Three charges in a plane, antisymmetric: a lower bound from the local energy, built term by term

Particles 1, 2 and 3 move in the xy plane with masses 1, 1 and 4 and charges −1, −1 and 4, and their centre of mass is at rest. The distances of 1 and 2 from 3 are a and b, and from each other u. Throughout, ∇² stands for Σ∇ᵢ²/mᵢ and ∇f·∇g for Σ∇ᵢf·∇ᵢg/mᵢ, summed over the moving particles. E is the lowest level with orbital angular momentum 0 whose spatial wave function is antisymmetric in 1 and 2 and even under y → −y. In units with ħ = 1, in which the Coulomb energy of unit charges at unit distance is 1,
  H = −∇²/2 + V, with V = −4/a − 4/b + 1/u.
A large variational calculation gives E ≈ −27.4230 (computed), and the continuum for this symmetry starts at −25.6. The task is to prove a lower bound without a basis set.

Use Hylleraas's coordinates s = a + b, t = a − b and u. Let p = ab, and let c = (a² + b² − u²)/(2ab) be the cosine of the angle at 3. So V = 1/u − 4s/p, and the configurations are |t| ≤ u ≤ s. The lowest state is unique and has no nodes beyond those that its symmetry forces, so it is χ times a function of s, t and u that is even in t, where χ = st. As ∇²χ = 0, ∇²(χf) = χΔf, where Δf = ∇²f + 2∇χ·∇f/χ. Then
  |∇s|² = 5/2 + c/2, |∇t|² = 5/2 − c/2, |∇u|² = 2, ∇s·∇t = 0, ∇s·∇u = s(1 − c)/u, ∇t·∇u = t(1 + c)/u, Δs = 5/s + 5s/(4p) + c/s, Δt = 5/t − 5t/(4p) − c/t, Δu = 6/u.

The local energy of φ = χ exp(−S) is
  W = Hφ/φ = V + ΔS/2 − |∇S|²/2.
For any state ψ of this form, integration by parts gives ⟨ψ|H − W|ψ⟩ = ∫|∇ψ − ψ∇φ/φ|²/2 ≥ 0, so E ≥ inf W (Barta's inequality). Here S must be finite inside the region. It may have cusps, but no kink across a surface, which would add a delta function to W. W is concave in the coefficients of S, so optimizing them is a convex problem with one constraint for each configuration, and only a few constraints are active. Adding a multiple of f to S changes W at the rate Δf/2 − ∇S·∇f. It can raise the best bound by at most its coefficient times the sum of these rates, weighted by the active constraints' Lagrange multipliers. Limits are for ε → 0⁺. Where W diverges, the constraint is that its leading coefficient is not negative, and the rates are those of that coefficient. The rates use the printed coefficients. Multipliers and optimized values are only computed. The multipliers add up to 1, apart from those where W diverges, and negligible ones are left out. “Proved” means that W ≥ the bound, with its denominators cleared, was verified rigorously for all configurations by Bernstein subdivision. Proved bounds are rounded down, and the gaps and their percentages come from the bounds and E as printed.

Start with S = αs + βu, for which
  W = 5α/(2s) + (3β + 1)/u − 5α²/4 − β² − αβs(1 − c)/u + (5α − 32)s/(8p) + αc/(2s) − α²c/4.
With β = 0 and α = 6.4, E ≥ −62 is proved, which leaves a gap of 35 to the computed E.
At the optimum, the active constraints are:
  (1) s = 2/ε, t = 1/ε, u = 1/ε (both far away, in line on the same side of 3): W → −3α²/2 − β², multiplier 1
  (2) s = 0.5 + ε, t = 0.5, u = 0.5 (particle 2 at 3, in line on the same side of 3): εW → 5α/4 − 8, multiplier 15

Each new term comes from a scan of simple ones, with constants sized from the variational wave function. Every candidate in turn is added, with all the coefficients roughly optimized, and one is picked by how much of the gap it closes, with a penalty for a long Δf. The other candidates shown are sampled afterwards, favouring those that gain, but leaving out any that beat it or nearly tie. Pairs of the candidates shown are tried too, though some may be skipped. A pair is kept only if it looks clearly better than those tried that include the term picked and have no tiny coefficient. The search also tries dropping a term that it added earlier, or changing any constant in it. These tries are reported only when they are adopted.

Round 1. About 90 candidates are tried for a term γf, including these:
  f = ln(1 + s²), Δf = 3(5 + c)/(1 + s²) + 5s²/(2p(1 + s²)) − 2s²(5 + c)/(1 + s²)².
  f = ln(2 + s²), Δf = 3(5 + c)/(2 + s²) + 5s²/(2p(2 + s²)) − 2s²(5 + c)/(2 + s²)².
  f = t²/u, Δf = −2t²(3 + 2c)/u³ + 3(5 − c)/u − 5t²/(2up).
  f = ln(1 + a) + ln(1 + b), Δf = 5/(4a(1 + a)) + (5 + c)/(2s(1 + a)) + (5 − c)/(2t(1 + a)) − 5/(4(1 + a)²) + 5/(4b(1 + b)) + (5 + c)/(2s(1 + b)) + (c − 5)/(2t(1 + b)) − 5/(4(1 + b)²).
With all the coefficients optimized again:
  f | rates at (1), (2) | weighted sum | best γ | bound
  ln(1 + s²) | 0, 1 | 15 | no gain (meaning under about 1% of what is left to gain)
  ln(2 + s²) | 0, 0.56 | 8.4 | no gain
  t²/u | 0, −2.5 | −38 | −0.51 | −45
  ln(1 + a) + ln(1 + b) | 0, 1.3 | 20 | 7.0 | −32
Keep ln(1 + a) + ln(1 + b), so that S = αs + βu + γ(ln(1 + a) + ln(1 + b)).
With γ = 7, β = 0.3 and α = −0.2, E ≥ −31.9 is proved, which leaves a gap of 4.5.
At the optimum, the active constraints are:
  (1) s = 1.444, t = 1.31, u = 1.348 (63° apart as seen from 3): multiplier 0.81
  (2) s = 1/ε + 0.12, t = 1/ε, u = 1/ε + 0.12 (particle 1 far away, in line on opposite sides of 3): W → −α² − 2αβ − 50αγ/53 − β² − 50βγ/53 − 3125γ²/5618 + 125α/12 + 78125γ/8427 − 200/3, multiplier 0.19
Constraint (2) lies on s = 1/ε + ℓ, t = 1/ε, u = 1/ε + ℓ for some ℓ, where
  W → (5α − 32)/(4ℓ) + 5γ/(4ℓ(1 + 0.5ℓ)) − (3γ² + 5γ)/(8(1 + 0.5ℓ)²) − (α + β + 0.5γ/(1 + 0.5ℓ))².

Round 2. About 90 candidates are tried for a term δf, including these:
  f = t²/(s + u), Δf = 3(5 − c)/(s + u) − 5t²/(2p(s + u)) − t²(5 + c)/(s(s + u)²) − 2t²(5 + 2c)/(u(s + u)²) − 5st²/(4p(s + u)²) + 4st²(1 − c)/(u(s + u)³) + t²(9 + c)/(s + u)³.
  f = st²/(1 + s² + t²).
  f = ln(0.3 + a²) + ln(0.3 + b²), Δf = 5/(0.3 + a²) + a(5 + c)/(s(0.3 + a²)) + a(5 − c)/(t(0.3 + a²)) − 5a²/(0.3 + a²)² + 5/(0.3 + b²) + b(5 + c)/(s(0.3 + b²)) + b(c − 5)/(t(0.3 + b²)) − 5b²/(0.3 + b²)².
  f = t²/(5 + s)², Δf = 3(5 − c)/(5 + s)² − 5t²/(2p(5 + s)²) − 2t²(5 + c)/(s(5 + s)³) − 5st²/(2p(5 + s)³) + 3t²(5 + c)/(5 + s)⁴.
  f = ln(2 + s), Δf = (5 + c)/(s(2 + s)) + 5s/(4p(2 + s)) − (5 + c)/(2(2 + s)²).
With all the coefficients optimized again:
  f | rates at (1), (2) | weighted sum | best δ | bound
  t²/(s + u) | −2.6, 0.29 | −2.1 | −1.2 | −30.3
  st²/(1 + s² + t²) | −2.3, −0.26 | −1.9 | −1.2 | −30.1
  ln(0.3 + a²) + ln(0.3 + b²) | 1.4, 4.8 | 2.0 | 0.55 | −31.0
  t²/(5 + s)² | −0.14, 0 | −0.11 | −4.7 | −31.6
  ln(2 + s) | −0.38, 0 | −0.31 | −1.8 | −31.6
Some of their pairs, including the one that looked best, as δf + ηg:
  f | g | best δ, η | bound
  t²/(s + u) | ln(2 + s) | −1.3, 1.1 | −30.2
  t²/(s + u) | ln(0.3 + a²) + ln(0.3 + b²) | −1.2, 0.44 | −29.1
  ln(0.3 + a²) + ln(0.3 + b²) | t²/(5 + s)² | 0.54, −1.6 | −30.9
  t²/(s + u) | st²/(1 + s² + t²) | −0.66, −0.95 | −29.6
Keep t²/(s + u) and ln(0.3 + a²) + ln(0.3 + b²), so that S = αs + βu + γ(ln(1 + a) + ln(1 + b)) + δt²/(s + u) + η(ln(0.3 + a²) + ln(0.3 + b²)).
With η = 0.5, δ = −1.1, γ = 4.5, β = −0.1 and α = 0.66, E ≥ −29.16 is proved, which leaves a gap of 1.7.
At the optimum, the active constraints are:
  (1) s = 1.3, t = 0.9, u = 0.9 (in line on the same side of 3): multiplier 0.51
  (2) s = 1.015, t = 0.929, u = 1.015 (in line on opposite sides of 3): multiplier 0.49

Round 3. About 90 candidates are tried for a term ζf, including these:
  f = u²/(0.5 + s)³, Δf = 16/(0.5 + s)³ + 12s(c − 1)/(0.5 + s)⁴ − 3u²(5 + c)/(s(0.5 + s)⁴) − 15su²/(4p(0.5 + s)⁴) + 6u²(5 + c)/(0.5 + s)⁵.
  f = ln(0.5 + s − u), Δf = (5 + c)/(s(0.5 + s − u)) − 6/(u(0.5 + s − u)) + 5s/(4p(0.5 + s − u)) − (9 + c)/(2(0.5 + s − u)²) + 2s(1 − c)/(u(0.5 + s − u)²).
  f = ln(1 + s² + t²), Δf = 4(10 + 7s² + 7t² + u²)/(1 + s² + t²)².
  f = st²/(s² + t²), Δf = (3s² − t²)(4s⁶ − 11s⁴t² + 2s⁴u² − 11s²t⁴ + 4t⁶ + 2t⁴u²)/(s(s² + t²)³(s² − t²)).
  f = su, Δf = 2s(4 − c)/u + u(5 + c)/s + 5su/(4p). It makes ε²W → −ζ² at s = 1/ε + 1, t = 0.5, u = 1, so ζ = 0.
  f = u²/(0.5 + s), Δf = 16/(0.5 + s) + 4s(c − 1)/(0.5 + s)² − u²(5 + c)/(s(0.5 + s)²) − 5su²/(4p(0.5 + s)²) + u²(5 + c)/(0.5 + s)³.
With all the coefficients optimized again:
  f | rates at (1), (2) | weighted sum | best ζ | bound
  u²/(0.5 + s)³ | 4.8, −8.5 | −1.7 | −0.17 | −28.91
  ln(0.5 + s − u) | −18, 28 | 4.5 | 0.082 | −28.91
  ln(1 + s² + t²) | −3.7, 2.4 | −0.71 | −1.3 | −28.29
  st²/(s² + t²) | 2.2, −4.4 | −1.0 | −0.35 | −28.79
  u²/(0.5 + s) | 9.8, −12 | −0.88 | −0.12 | −29.07
Keep ln(1 + s² + t²), so that S = αs + βu + γ(ln(1 + a) + ln(1 + b)) + δt²/(s + u) + η(ln(0.3 + a²) + ln(0.3 + b²)) + ζ ln(1 + s² + t²).
With ζ = −1.3, η = 0.72, δ = −0.26, γ = 5.2, β = 0.08 and α = 0.91, E ≥ −28.34 is proved, which leaves a gap of 0.92.
At the optimum, the active constraints are:
  (1) s = 0.839, t = 0.757, u = 0.839 (in line on opposite sides of 3): multiplier 0.34
  (2) s = 1.81, t = 1.4, u = 1.4 (in line on the same side of 3): multiplier 0.25
  (3) s = 0.89, t = 0.23, u = 0.69 (98° apart as seen from 3): multiplier 0.24
  (4) s = 1.363, t = 1.25, u = 1.25 (in line on the same side of 3): multiplier 0.17

Round 4. About 90 candidates are tried for a term κf, including these:
  f = u²/(5 + s)², Δf = 16/(5 + s)² + 8s(c − 1)/(5 + s)³ − 2u²(5 + c)/(s(5 + s)³) − 5su²/(2p(5 + s)³) + 3u²(5 + c)/(5 + s)⁴.
  f = t²/s, Δf = 3(5 − c)/s − 15t²/(4sp).
  f = u²/(1 + u), Δf = 16/(1 + u) − 14u/(1 + u)² + 4u²/(1 + u)³.
One more from the sample is left out, because its weighted sum of rates is unreliable.
With all the coefficients optimized again:
  f | rates at (1), (2), (3), (4) | weighted sum | best κ | bound
  u²/(5 + s)² | −0.33, 0.50, −0.027, 0.43 | 0.079 | 0.90 | −28.24
  t²/s | −11.8, 10.5, 9.61, −6.95 | −0.26 | no gain
  u²/(1 + u) | −3.9, 5.0, −1.1, 5.1 | 0.53 | 0.57 | −28.01
Keep u²/(1 + u), so that S = αs + βu + γ(ln(1 + a) + ln(1 + b)) + δt²/(s + u) + η(ln(0.3 + a²) + ln(0.3 + b²)) + ζ ln(1 + s² + t²) + κu²/(1 + u).
With κ = 0.57, ζ = −1.45, η = 0.71, δ = −0.2, γ = 5, β = −0.33 and α = 1.178, E ≥ −28.03 is proved, which leaves a gap of 0.61.

So far, S = 1.178s − 0.33u + 5(ln(1 + a) + ln(1 + b)) − 0.2t²/(s + u) + 0.71(ln(0.3 + a²) + ln(0.3 + b²)) − 1.45 ln(1 + s² + t²) + 0.57u²/(1 + u)
gives E ≥ −28.03. The gap is 1.8% of the first one, and 33% of the binding energy. Optimized, all the terms give −28.01, and leaving out one that was added earlier would give:
  without ln(1 + a) + ln(1 + b): −33.9
  without t²/(s + u): −28.30
  without ln(0.3 + a²) + ln(0.3 + b²): −30.1
  without ln(1 + s² + t²): −29.09

The search went further. Those steps are left out, as each gained little or was not proved, but they did lead to a better bound. The best one proved is E ≥ −27.96, which leaves a gap of 0.54, and comes from
  S = 1.09s − 0.32u + 4.93(ln(1 + a) + ln(1 + b)) − 0.26t²/(s + u) + 0.75(ln(0.3 + a²) + ln(0.3 + b²)) − 1.5 ln(1 + s² + t²) + 0.8u²/(1 + u) − 0.3u²/(s + u).